Which excitation classes a density-matrix bound needs: nitrosyl fluoride (FNO) with N–F at 2.1 Å, (6e, 6o)

The model geometry is Cs, with these bond lengths in Å: N–F 1.45; N–O 1.14. Angle: O–N–F 111°. From there N–F is set to 2.1 Å, the pieces moving rigidly. H is the Coulomb Hamiltonian of 6 electrons in the 6 natural orbitals of a ¹A′ CASSCF/cc-pVDZ solution, with 9 inner orbitals (8 a′, 1 a″) kept full. This finite model is defined by its integrals in double precision, and its lower bounds say nothing about the continuum.

Orbitals (Cs labels; main atomic weights):
1 (a′): σ(N–O); O 2p 55%, N 2p 41%
2 (a″): π(N–O); O 2p 60%, N 2p 39%
3 (a′): σ(N–F); F 2p 60%, N 2p 30%
4 (a′): σ*(N–F); N 2p 47%, F 2p 38%
5 (a″): π*(N–O); N 2p 59%, O 2p 38%
6 (a′): σ*(N–O); N 2p 37%, O 2p 28%, N 2s 15%

The determinant Φ with occupations |222000⟩ lies at −228.5180 hartree. E is H's lowest singlet eigenvalue, in millihartree (mEh) from there, and −E will be called the correlation energy. If operators are sorted by whether each index is filled or empty in Φ, which classes tighten the lower bound?

Energy bounds are rounded outwards (lower ones down, upper ones up). The gaps and percentages that follow come from the printed numbers.

⟨H⟩ is linear in the one- and two-electron density matrices (the moments), so its minimum under conditions that every state obeys is a lower bound, here certified in interval arithmetic. The minimizing moments are called the optimum. With annihilators a, occupations n = a†a and their total N, ⟨B†B⟩ ≥ 0 for any linear combination B of monomials aa (D), a†a† (Q) or a†a (G). For aaa (T1) or a†aa (T2), the three-electron terms cancel in ⟨B†B + BB†⟩ ≥ 0. The moments are spin-invariant, and obey the sum rules ⟨X(N − 6)⟩ = ⟨XS_z⟩ = 0 for X = 1 or a†a.

Full CI (95 ¹A′ functions) gives a state Ψ with the leading weights |222000⟩ 0.773, |220200⟩ 0.181, |202020⟩ 0.024, |112011⟩ 0.0095, |200220⟩ 0.0052, |022002⟩ 0.0034 and occupations 1.978, 1.928, 1.621, 0.379, 0.071, 0.022. Ψ proves E ≤ −209.2555 and is numerically exact, so a lower bound's gap to that is its own slack. DQG gives E ≥ −213.48 in 0.2 s, a gap of 4.2245 mEh, or 2.0% of the correlation energy.

Write o for an annihilator on the filled orbitals 1, 2 and 3, and v for one on the empty 4, 5 and 6. The column Φ has ⟨B†B⟩, or ⟨B†B + BB†⟩, in Φ for a monomial B on distinct spin orbitals. Moments are uncertified. Barring one class of monomials from the B of DQG gives:
class | monomials | Φ | E ≥ without it | factor on the gap
oo (D) | C(6,2) = 15 | 1 | −218.04 | ×2.08
ov (D) | 6×6 = 36 | 0 | −215.88 | ×1.57
vv (D) | C(6,2) = 15 | 0 | −220.31 | ×2.62
o†o† (Q) | C(6,2) = 15 | 0 | −216.07 | ×1.61
o†v† (Q) | 6×6 = 36 | 0 | −214.90 | ×1.34
v†v† (Q) | C(6,2) = 15 | 1 | −215.93 | ×1.58
o†o (G) | 6×6 = 36 | 0 | −240.6 | ×7.42
o†v (G) | 6×6 = 36 | 0 | −454 | ×57.9
v†o (G) | 6×6 = 36 | 1 | −454 | ×57.9
v†v (G) | 6×6 = 36 | 0 | −238.1 | ×6.83

Without vv, the optimum violates D, for example on orbitals 3 [σ(N–F)], 4 [σ*(N–F)] and 5 [π*(N–O)]. Take B₁ = a₃↓a₃↑, B₂ = a₄↓a₄↑ and B₃ = a₅↓a₅↑.
rounded mean of | Ψ | optimum
B₁†B₁ = n₃↑n₃↓ | 0.810 | 0.799
B₂†B₂ = n₄↑n₄↓ | 0.189 | 0.193
B₃†B₃ = n₅↑n₅↓ | 0.030 | 0.029
B₁†B₂ = a†₃↑a†₃↓a₄↓a₄↑ | −0.391 | −0.392
B₁†B₃ = a†₃↑a†₃↓a₅↓a₅↑ | −0.002 | −0.017
B₂†B₃ = a†₄↑a†₄↓a₅↓a₅↑ | 0.001 | −0.061
For B = B₁ + 2B₂ + 2B₃, the last column gives ⟨B†B⟩ = 0.799 + 4×0.193 + 4×0.029 − 4×0.392 − 4×0.017 − 8×0.061 = −0.437, against 0.122 in Ψ.

Without o†o†, the optimum violates Q, for example on orbitals 1 [σ(N–O)], 3 [σ(N–F)] and 4 [σ*(N–F)]. Take B₁ = a†₄↑a†₄↓, B₂ = a†₃↑a†₃↓ and B₃ = a†₁↑a†₁↓.
rounded mean of | Ψ | optimum
B₁†B₁ = (1−n₄↑)(1−n₄↓) = 1 − n₄↑ − n₄↓ + n₄↑n₄↓ | 0.810 | 0.804
B₂†B₂ = (1−n₃↑)(1−n₃↓) = 1 − n₃↑ − n₃↓ + n₃↑n₃↓ | 0.189 | 0.186
B₃†B₃ = (1−n₁↑)(1−n₁↓) = 1 − n₁↑ − n₁↓ + n₁↑n₁↓ | 0.005 | 0.005
B₁†B₂ = a₄↓a₄↑a†₃↑a†₃↓ = a†₃↑a†₃↓a₄↓a₄↑ | −0.391 | −0.384
B₁†B₃ = a₄↓a₄↑a†₁↑a†₁↓ = a†₁↑a†₁↓a₄↓a₄↑ | −0.002 | −0.058
B₂†B₃ = a₃↓a₃↑a†₁↑a†₁↓ = a†₁↑a†₁↓a₃↓a₃↑ | 0.001 | −0.020
For B = B₁ + 2B₂ + 2B₃, the last column gives ⟨B†B⟩ = 0.804 + 4×0.186 + 4×0.005 − 4×0.384 − 4×0.058 − 8×0.020 = −0.360, against 0.022 in Ψ.

Without o†v, the optimum violates G, for example on orbitals 1 [σ(N–O)], 3 [σ(N–F)], 4 [σ*(N–F)] and 6 [σ*(N–O)]. Take B₁ = a†₄↑a₃↑, B₂ = a†₃↓a₄↓ and B₃ = a†₁↑a₆↑.
rounded mean of | Ψ | optimum
B₁†B₁ = n₃↑(1−n₄↑) = n₃↑ − n₃↑n₄↑ | 0.810 | 0.794
B₂†B₂ = (1−n₃↓)n₄↓ = n₄↓ − n₃↓n₄↓ | 0.189 | 0.206
B₃†B₃ = (1−n₁↑)n₆↑ = n₆↑ − n₁↑n₆↑ | 0.010 | 0.073
B₁†B₂ = a†₃↑a₄↑a†₃↓a₄↓ = a†₃↑a†₃↓a₄↓a₄↑ | −0.391 | −0.404
B₁†B₃ = a†₃↑a₄↑a†₁↑a₆↑ = −a†₁↑a†₃↑a₆↑a₄↑ | 0.000 | 0.214
B₂†B₃ = a†₄↓a₃↓a†₁↑a₆↑ = −a†₁↑a†₄↓a₆↑a₃↓ | 0.000 | 0.036
For B = B₁ + B₂ − B₃, the last column gives ⟨B†B⟩ = 0.794 + 0.206 + 0.073 − 2×0.404 − 2×0.214 − 2×0.036 = −0.235, against 0.227 in Ψ.

Now add one three-index class to DQG. An eigenvalue is the least value of a condition's mean square over B with coefficients of norm 1, here at the DQG optimum (– if above −10⁻⁵).
class | monomials | Φ | eigenvalue | E ≥ | gap closed
ooo (T1) | C(6,3) = 20 | 1 | – | −213.48 | 0%
oov (T1) | C(6,2)×6 = 90 | 0 | −0.0054 | −212.04 | 34%
ovv (T1) | 6×C(6,2) = 90 | 0 | −0.0052 | −212.28 | 28%
vvv (T1) | C(6,3) = 20 | 1 | – | −213.48 | 0%
o†oo (T2) | 6×C(6,2) = 90 | 0 | – | −213.48 | 0%
o†ov (T2) | 6×6×6 = 216 | 0 | −0.0057 | −212.44 | 25%
o†vv (T2) | 6×C(6,2) = 90 | 1 | – | −213.48 | 0%
v†oo (T2) | 6×C(6,2) = 90 | 1 | – | −213.48 | 0%
v†ov (T2) | 6×6×6 = 216 | 0 | −0.0052 | −212.08 | 33%
v†vv (T2) | 6×C(6,2) = 90 | 0 | −0.0010 | −213.43 | 1.2%

Within oov, the DQG optimum violates T1, for example on orbitals 2 [π(N–O)], 3 [σ(N–F)] and 5 [π*(N–O)]. For B = a₅↑a₃↑a₂↑ (braces are anticommutators), {B†, B} = n₂↑n₃↑n₅↑ + (1−n₂↑)(1−n₃↑)(1−n₅↑) = 1 − n₂↑ − n₃↑ − n₅↑ + n₂↑n₃↑ + n₂↑n₅↑ + n₃↑n₅↑ has the rounded mean 0.000 in Ψ, but −0.004 in that optimum. Alone, this inequality gives E ≥ −213.37, closing 2.6% of the gap.

Two classes in the same B also bring their cross terms. The best six of the 21 pairs within T1 or T2:
pair | their separate shares | E ≥ | gap closed
o†oo with v†ov | 0% and 33% | −211.37 | 50%
o†ov with v†vv | 25% and 1.2% | −211.42 | 49%
o†ov with v†ov | 25% and 33% | −211.48 | 47%
oov with ovv | 34% and 28% | −211.50 | 47%
oov with vvv | 34% and 0% | −211.78 | 40%
o†vv with v†ov | 0% and 33% | −211.79 | 40%

Across o†oo and v†ov, the DQG optimum violates T2, for example on orbitals 1 [σ(N–O)], 2 [π(N–O)], 3 [σ(N–F)], 5 [π*(N–O)] and 6 [σ*(N–O)]. Take B₁ = a†₆↑a₅↑a₃↑ and B₂ = a†₁↑a₃↑a₂↑.
rounded mean of | Ψ | DQG
{B₁†, B₁} = n₃↑n₅↑(1−n₆↑) + (1−n₃↑)(1−n₅↑)n₆↑ = n₆↑ + n₃↑n₅↑ − n₃↑n₆↑ − n₅↑n₆↑ | 0.0288 | 0.0287
{B₂†, B₂} = (1−n₁↑)n₂↑n₃↑ + n₁↑(1−n₂↑)(1−n₃↑) | 0.0129 | 0.0078
{B₁†, B₂} = −[n₃↑ + (1−n₃↑)]a†₁↑a†₅↑a₆↑a₂↑ = −a†₁↑a†₅↑a₆↑a₂↑ | 0.0144 | 0.0165
In the last column the cross term's size exceeds the Cauchy–Schwarz limit √(0.0287×0.0078) = 0.0150. For B = B₁ − 2B₂, ⟨B†B + BB†⟩ = 0.0287 + 4×0.0078 − 4×0.0165 = −0.0061, against 0.0228 in Ψ. Alone, this 2×2 block gains next to nothing.

Across o†ov and v†vv, the DQG optimum violates T2, for example on orbitals 2 [π(N–O)], 3 [σ(N–F)], 4 [σ*(N–F)] and 5 [π*(N–O)]. Take B₁ = a†₃↑a₄↑a₂↑ and B₂ = a†₄↓a₅↓a₄↑.
rounded mean of | Ψ | DQG
{B₁†, B₁} = n₂↑(1−n₃↑)n₄↑ + (1−n₂↑)n₃↑(1−n₄↑) = n₃↑ − n₂↑n₃↑ + n₂↑n₄↑ − n₃↑n₄↑ | 0.2120 | 0.2196
{B₂†, B₂} = n₄↑(1−n₄↓)n₅↓ + (1−n₄↑)n₄↓(1−n₅↓) | 0.0007 | −0.0001
{B₁†, B₂} = −[n₄↑ + (1−n₄↑)]a†₂↑a†₄↓a₅↓a₃↑ = −a†₂↑a†₄↓a₅↓a₃↑ | −0.0084 | −0.0270
The last column's −0.0001 for B₂ is already impossible, and the cross term makes it worse. For B = B₁ + 5B₂, ⟨B†B + BB†⟩ = 0.2196 − 25×0.0001 − 10×0.0270 = −0.0529, against 0.1455 in Ψ. Alone, this 2×2 block gives E ≥ −213.32, closing 3.8% of the gap.

From the best pair, classes are added according to the eigenvalue that they expose at the last optimum.
added | eigenvalue | spin-adapted operators | E ≥ | gap over −E | DQG gap closed | seconds
o†oo, v†ov | −0.0084 | 117 | −211.37 | 1.0% | 50% | 0.4
o†ov | −0.0033 | 198 | −211.102 | 0.88% | 56% | 0.6
o†vv | −0.0030 | 234 | −210.028 | 0.37% | 82% | 0.7
v†oo | −0.0011 | 270 | −209.673 | 0.20% | 90% | 0.8
v†vv | −0.00029 | 306 | −209.457 | 0.096% | 95% | 1.0
ooo, oov, ovv, vvv | not calculated | 396 | −209.4544 | 0.095% | 95% | 1.1

With 30% of the operators, o†oo and v†ov bring 52% of what all of T1 and T2 bring.